Li₃Be¹²⁺ as a long rectangle: a lower bound from the local energy, built term by term

An electron moves around these fixed nuclei, with positions (x, y, z) in bohr:
  1: charge 4 at (0.238, 0.119, 0)
  2: charge 3 at (0.238, −0.201, 0)
  3: charge 3 at (−0.402, 0.119, 0)
  4: charge 3 at (−0.402, −0.201, 0)
E is the ground-state energy. In atomic units, without the constant repulsion between the nuclei, H = −∇²/2 + V, where V is the sum over the nuclei of −(charge)/(distance from the nucleus). Write Δ for ∇².
A variational calculation with many Gaussians gives E ≈ −27.36 (computed). The task is to prove a lower bound without a basis set.

Terms that are alike share a coefficient, and are written as sums:
  Σ is over all the nuclei
  Σ_A is over nucleus 1
  Σ_B is over nucleus 2
  Σ_C is over nucleus 3
  Σ_D is over nucleus 4
  Σ_K is over the pair (1, 2), 0.32 apart
  Σ_L is over the pair (3, 4), 0.32 apart
  Σ_M is over the pair (1, 3), 0.64 apart
  Σ_N is over the pair (2, 4), 0.64 apart
  Σ_O is over the pair (1, 4), 0.72 apart
  Σ_P is over the pair (2, 3), 0.72 apart
Inside a sum, a is the electron's distance from the first nucleus and b from the second. So |∇a| = 1 and Δa = 2/a, and c = ∇a·∇b is the cosine of the angle between the directions to the two nuclei. Also r² = x² + y² + z².

The local energy of φ = exp(−S) is
  W = Hφ/φ = V + ΔS/2 − |∇S|²/2.
For any state ψ, integration by parts gives ⟨ψ|H − W|ψ⟩ = ∫|∇ψ − ψ∇φ/φ|²/2 ≥ 0, so E ≥ inf W (Barta's inequality). Here S must be finite inside the region. It may have cusps, but no kink across a surface, which would add a delta function to W. W is concave in the coefficients of S, so optimizing them is a convex problem with one constraint for each configuration, and only a few constraints are active. Adding a multiple of f to S changes W at the rate Δf/2 − ∇S·∇f. It can raise the best bound by at most its coefficient times the sum of these rates, weighted by the active constraints' Lagrange multipliers. Limits are for ε → 0⁺. Where W diverges, the constraint is that its leading coefficient is not negative, and the rates are those of that coefficient. The rates use the printed coefficients. Multipliers and optimized values are only computed. The multipliers add up to 1, apart from those where W diverges, and negligible ones are left out. “Proved” means that W ≥ the bound was verified for all configurations by interval arithmetic on boxes, with 1/r as a coordinate far away, and with each pole bounded through its coefficient. Proved bounds are rounded down, and the gaps and their percentages come from the bounds and E as printed.

Start with S = α Σ_A(a) + β Σ_B(a) + γ Σ_C(a) + δ Σ_D(a), a product of orbitals on all the nuclei. W's poles at the nuclei must not be negative, so α ≥ 4, β ≥ 3, γ ≥ 3 and δ ≥ 3. But far away all the ∇a are parallel, so |∇S|² tends to at least 169, and the best bound is only −169/2. S needs each cusp only near its own nucleus.

Each new term comes from a scan of simple ones, with additive constants sized from the variational calculation. Every candidate in turn is added, with all the coefficients roughly optimized, and one is picked by how close its bound comes to the computed E, with a penalty for a long formula. The other candidates shown are sampled afterwards, favouring those that gain, but leaving out any that beat it or nearly tie. Pairs of the candidates shown are tried too, though some may be skipped. A pair is kept only if it looks clearly better than those tried that include the term picked and have no tiny coefficient. The search also tries dropping a term that it added earlier, or changing any additive constant in it. These tries are reported only when they are adopted.

Round 1. About 460 candidates are tried for a term ηf, including these:
  f = Σ_K(1/(a² + b²)), Δf = Σ_K(−12/(a² + b²)² + 8a²/(a² + b²)³ + 8b²/(a² + b²)³ + 16abc/(a² + b²)³).
  f = Σ_B(a²/(1 + a)), Δf = Σ_B(6/(1 + a) − 6a/(1 + a)² + 2a²/(1 + a)³).
  f = ln(2 Σ_A(exp(−3a)) + Σ_B(exp(−3a)) + Σ_C(exp(−3a)) + Σ_D(exp(−3a))).
  f = Σ_L(1/(a + b)), Δf = Σ_L(−2/(a(a + b)²) − 2/(b(a + b)²) + 4(1 + c)/(a + b)³).
  f = Σ_M(1/(a + b)), Δf = Σ_M(−2/(a(a + b)²) − 2/(b(a + b)²) + 4(1 + c)/(a + b)³).
With all the coefficients optimized again:
  f | best η | bound
  Σ_K(1/(a² + b²)) | no gain (meaning under about 1% of what is left to gain)
  Σ_B(a²/(1 + a)) | −2.9 | −68.0
  ln(2 Σ_A(exp(−3a)) + Σ_B(exp(−3a)) + Σ_C(exp(−3a)) + Σ_D(exp(−3a))) | −1.8 | −28.2
  Σ_L(1/(a + b)) | −0.078 | −69.9
  Σ_M(1/(a + b)) | −0.30 | −68.4
Keep ln(2 Σ_A(exp(−3a)) + Σ_B(exp(−3a)) + Σ_C(exp(−3a)) + Σ_D(exp(−3a))), so that S = α Σ_A(a) + β Σ_B(a) + γ Σ_C(a) + δ Σ_D(a) + η ln(2 Σ_A(exp(−3a)) + Σ_B(exp(−3a)) + Σ_C(exp(−3a)) + Σ_D(exp(−3a))).
With η = −1.8, δ = 0.07, γ = 0.2, β = 0.53 and α = 0.06, E ≥ −28.25 is proved, which leaves a gap of 0.89 to the computed E.
At the optimum, the active constraints are:
  (1) (0.167, −0.091, 0.198), 0.24 from nucleus 2: multiplier 0.73
  (2) (0.28, 0.21, 0), 0.10 from nucleus 1: multiplier 0.15
  (3) (−0.54, 0.09, 0), 0.14 from nucleus 3: multiplier 0.09
  (4) (−0.53, −0.12, 0), 0.15 from nucleus 4: multiplier 0.03

Round 2. About 410 candidates are tried for a term ζf, including these:
  f = ln(0.3 + r²), Δf = 6/(0.3 + r²) − 4r²/(0.3 + r²)².
  f = Σ_N((a − b)²/(a + b)²), Δf = Σ_N(4(a − b)/(a(a + b)²) − 4(a − b)/(b(a + b)²) + 4(1 − c)/(a + b)² − 4(a − b)²/(a(a + b)³) − 4(a − b)²/(b(a + b)³) + 12(1 + c)(a − b)²/(a + b)⁴).
  f = Σ_B(a²/(1 + a)).
  f = Σ_K(ln(a + b)), Δf = Σ_K(2/(a(a + b)) + 2/(b(a + b)) − 2(1 + c)/(a + b)²).
  f = ln(Σ(1/(0.5 + a))), for which, with m for the sum, ∇m = Σ((−1/(0.5 + a)²)∇a), Δm = Σ(2/(0.5 + a)³ − 2/(a(0.5 + a)²)) and Δf = Δm/m − |∇m|²/m².
  f = Σ_M(ln(a + b)), Δf = Σ_M(2/(a(a + b)) + 2/(b(a + b)) − 2(1 + c)/(a + b)²).
With all the coefficients optimized again:
  f | rates at (1), (2), (3), (4) | weighted sum | best ζ | bound
  ln(0.3 + r²) | 2.2, −3.0, −6.4, −5.3 | 0.42 | 0.20 | −28.20
  Σ_N((a − b)²/(a + b)²) | 2.8, 2.0, 0.38, −2.2 | 2.3 | 0.041 | −28.17
  Σ_B(a²/(1 + a)) | 0.97, −1.2, −2.7, −2.1 | 0.22 | 0.63 | −28.16
  Σ_K(ln(a + b)) | −2.5, −5.4, −5.7, −5.1 | −3.3 | −0.067 | −28.08
  ln(Σ(1/(0.5 + a))) | 0.48, 0.047, 0.90, 0.17 | 0.44 | 0.88 | −27.94
  Σ_M(ln(a + b)) | −1.5, 0.35, −4.1, −3.8 | −1.5 | −0.10 | −28.11
Keep ln(Σ(1/(0.5 + a))), so that S = α Σ_A(a) + β Σ_B(a) + γ Σ_C(a) + δ Σ_D(a) + η ln(2 Σ_A(exp(−3a)) + Σ_B(exp(−3a)) + Σ_C(exp(−3a)) + Σ_D(exp(−3a))) + ζ ln(Σ(1/(0.5 + a))).
With ζ = 0.9, η = −2.08, δ = 0.2, γ = 0.26, β = 0.67 and α = 0.02, E ≥ −27.96 is proved, which leaves a gap of 0.60.
At the optimum, the active constraints are:
  (1) (0.145, −0.075, 0.253), 0.30 from nucleus 2: multiplier 0.91
  (2) (−0.47, 0.13, 0), 0.069 from nucleus 3: multiplier 0.05
  (3) (0.316, −0.205, 0), 0.078 from nucleus 2: multiplier 0.04
  (4) (0.238 + ε, 0.119, 0), on nucleus 1: εW → α − 2.27η − 0.813ζ − 4 (to three digits), multiplier 1.1
  (5) (ε − 0.402, −0.201, 0), on nucleus 4: εW → δ − 1.7η − 0.813ζ − 3 (to three digits), multiplier 0.021

Round 3. About 410 candidates are tried for a term κf, including these:
  f = ln(0.03 Σ_A(exp(−5a)) + Σ_B(exp(−5a)) + Σ_C(exp(−5a)) + Σ_D(exp(−5a))).
  f = ln(Σ_A(exp(−8a)) + Σ_B(exp(−8a)) + Σ_C(exp(−8a)) + 10 Σ_D(exp(−8a))).
  f = Σ_D(1/(0.3 + a²)), Δf = Σ_D(8a²/(0.3 + a²)³ − 6/(0.3 + a²)²).
  f = ln(10 Σ_A(exp(−5a)) + Σ_B(exp(−5a)) + Σ_C(exp(−5a)) + Σ_D(exp(−5a))).
  f = z²/(0.3 + r²)², Δf = 2/(0.3 + r²)² − 28z²/(0.3 + r²)³ + 24r²z²/(0.3 + r²)⁴.
  f = x²/(0.03 + r²), Δf = 2/(0.03 + r²) − 14x²/(0.03 + r²)² + 8r²x²/(0.03 + r²)³.
  f = Σ_O(ln(0.3 + ab)), Δf = Σ_O(2a/(b(0.3 + ab)) + 2b/(a(0.3 + ab)) + 2c/(0.3 + ab) − a²/(0.3 + ab)² − b²/(0.3 + ab)² − 2abc/(0.3 + ab)²).
With all the coefficients optimized again:
  f | rates at (1), (2), (3), (4), (5) | weighted sum | best κ | bound
  ln(0.03 Σ_A(exp(−5a)) + Σ_B(exp(−5a)) + Σ_C(exp(−5a)) + Σ_D(exp(−5a))) | 5.9, −32, −37, −0.50, −4.0 | 1.7 | 0.050 | −27.91
  ln(Σ_A(exp(−8a)) + Σ_B(exp(−8a)) + Σ_C(exp(−8a)) + 10 Σ_D(exp(−8a))) | 20, −22, −49, −7.2, −7.9 | 7.1 | 0.020 | −27.85
  Σ_D(1/(0.3 + a²)) | 2.4, 1.7, 8.8, 0, 0 | 2.6 | 0.041 | −27.87
  ln(10 Σ_A(exp(−5a)) + Σ_B(exp(−5a)) + Σ_C(exp(−5a)) + Σ_D(exp(−5a))) | 6.5, −20, −4.7, −4.9, −3.3 | −0.73 | −0.043 | −27.91
  z²/(0.3 + r²)² | −15, 3.5, 5.1, 0, 0 | −13 | −0.014 | −27.78
  x²/(0.03 + r²) | 6.4, −8.1, −9.8, 0, 0 | 5.0 | 0.016 | −27.87
  Σ_O(ln(0.3 + ab)) | −2.2, −3.5, −3.5, 2.4, 2.4 | 0.37 | 0.23 | −27.86
Keep z²/(0.3 + r²)², so that S = α Σ_A(a) + β Σ_B(a) + γ Σ_C(a) + δ Σ_D(a) + η ln(2 Σ_A(exp(−3a)) + Σ_B(exp(−3a)) + Σ_C(exp(−3a)) + Σ_D(exp(−3a))) + ζ ln(Σ(1/(0.5 + a))) + κz²/(0.3 + r²)².
With κ = −0.014, ζ = 0.96, η = −2.12, δ = 0.19, γ = 0.248, β = 0.68 and α = −0.025, E ≥ −27.8 is proved, which leaves a gap of 0.44.
At the optimum, the active constraints with the largest multipliers, apart from those where W diverges, are:
  (1) (0.25, −0.15, 0.26), 0.27 from nucleus 2: multiplier 0.463
  (2) (0.02, −0.01, 0), 0.25 from nucleus 1: multiplier 0.3
  (3) (0.38, −0.2, 0), 0.14 from nucleus 2: multiplier 0.11
  (4) (−0.54, 0.13, 0), 0.14 from nucleus 3: multiplier 0.1

Round 4. About 400 candidates are tried for a term νf, including these:
  f = ln(Σ_A(exp(−5a)) + 0.2 Σ_B(exp(−5a)) + Σ_C(exp(−5a)) + Σ_D(exp(−5a))).
  f = Σ_P(1/(a + b)), Δf = Σ_P(−2/(a(a + b)²) − 2/(b(a + b)²) + 4(1 + c)/(a + b)³).
  f = Σ_K((a − b)³), Δf = Σ_K(−6a²/b + 30a + 6b²/a − 30b − 12ac + 12bc).
  f = Σ_O((a − b)²), Δf = Σ_O(12 − 4a/b − 4b/a − 4c).
  f = Σ_B(ln(0.3 + a²)), Δf = Σ_B(6/(0.3 + a²) − 4a²/(0.3 + a²)²).
With all the coefficients optimized again:
  f | best ν | bound
  ln(Σ_A(exp(−5a)) + 0.2 Σ_B(exp(−5a)) + Σ_C(exp(−5a)) + Σ_D(exp(−5a))) | 0.083 | −27.69
  Σ_P(1/(a + b)) | no gain
  Σ_K((a − b)³) | 0.22 | −27.73
  Σ_O((a − b)²) | 0.063 | −27.77
  Σ_B(ln(0.3 + a²)) | 0.063 | −27.75
Keep ln(Σ_A(exp(−5a)) + 0.2 Σ_B(exp(−5a)) + Σ_C(exp(−5a)) + Σ_D(exp(−5a))), so that S = α Σ_A(a) + β Σ_B(a) + γ Σ_C(a) + δ Σ_D(a) + η ln(2 Σ_A(exp(−3a)) + Σ_B(exp(−3a)) + Σ_C(exp(−3a)) + Σ_D(exp(−3a))) + ζ ln(Σ(1/(0.5 + a))) + κz²/(0.3 + r²)² + ν ln(Σ_A(exp(−5a)) + 0.2 Σ_B(exp(−5a)) + Σ_C(exp(−5a)) + Σ_D(exp(−5a))).
With ν = 0.08, κ = −0.017, ζ = 0.96, η = −2.307, δ = 0.18, γ = 0.242, β = 0.589 and α = −0.089, E ≥ −27.7 is proved, which leaves a gap of 0.34.

So far, S = −0.089 Σ_A(a) + 0.589 Σ_B(a) + 0.242 Σ_C(a) + 0.18 Σ_D(a) − 2.307 ln(2 Σ_A(exp(−3a)) + Σ_B(exp(−3a)) + Σ_C(exp(−3a)) + Σ_D(exp(−3a))) + 0.96 ln(Σ(1/(0.5 + a))) − 0.017z²/(0.3 + r²)² + 0.08 ln(Σ_A(exp(−5a)) + 0.2 Σ_B(exp(−5a)) + Σ_C(exp(−5a)) + Σ_D(exp(−5a)))
gives E ≥ −27.7. The gap is 1.2% of the binding energy, −E.

The search went further. Those steps are left out, as each gained little or was not proved, but they did lead to a better bound. The best one proved is E ≥ −27.67, which leaves a gap of 0.31, and comes from
  S = −0.118 Σ_A(a) + 0.6 Σ_B(a) + 0.255 Σ_C(a) + 0.191 Σ_D(a) − 2.3 ln(2 Σ_A(exp(−3a)) + Σ_B(exp(−3a)) + Σ_C(exp(−3a)) + Σ_D(exp(−3a))) + 0.96 ln(Σ(1/(0.5 + a))) − 0.016z²/(0.3 + r²)² + 0.08 ln(Σ_A(exp(−5a)) + 0.2 Σ_B(exp(−5a)) + Σ_C(exp(−5a)) + Σ_D(exp(−5a))) + 0.15 Σ_K((a − b)³).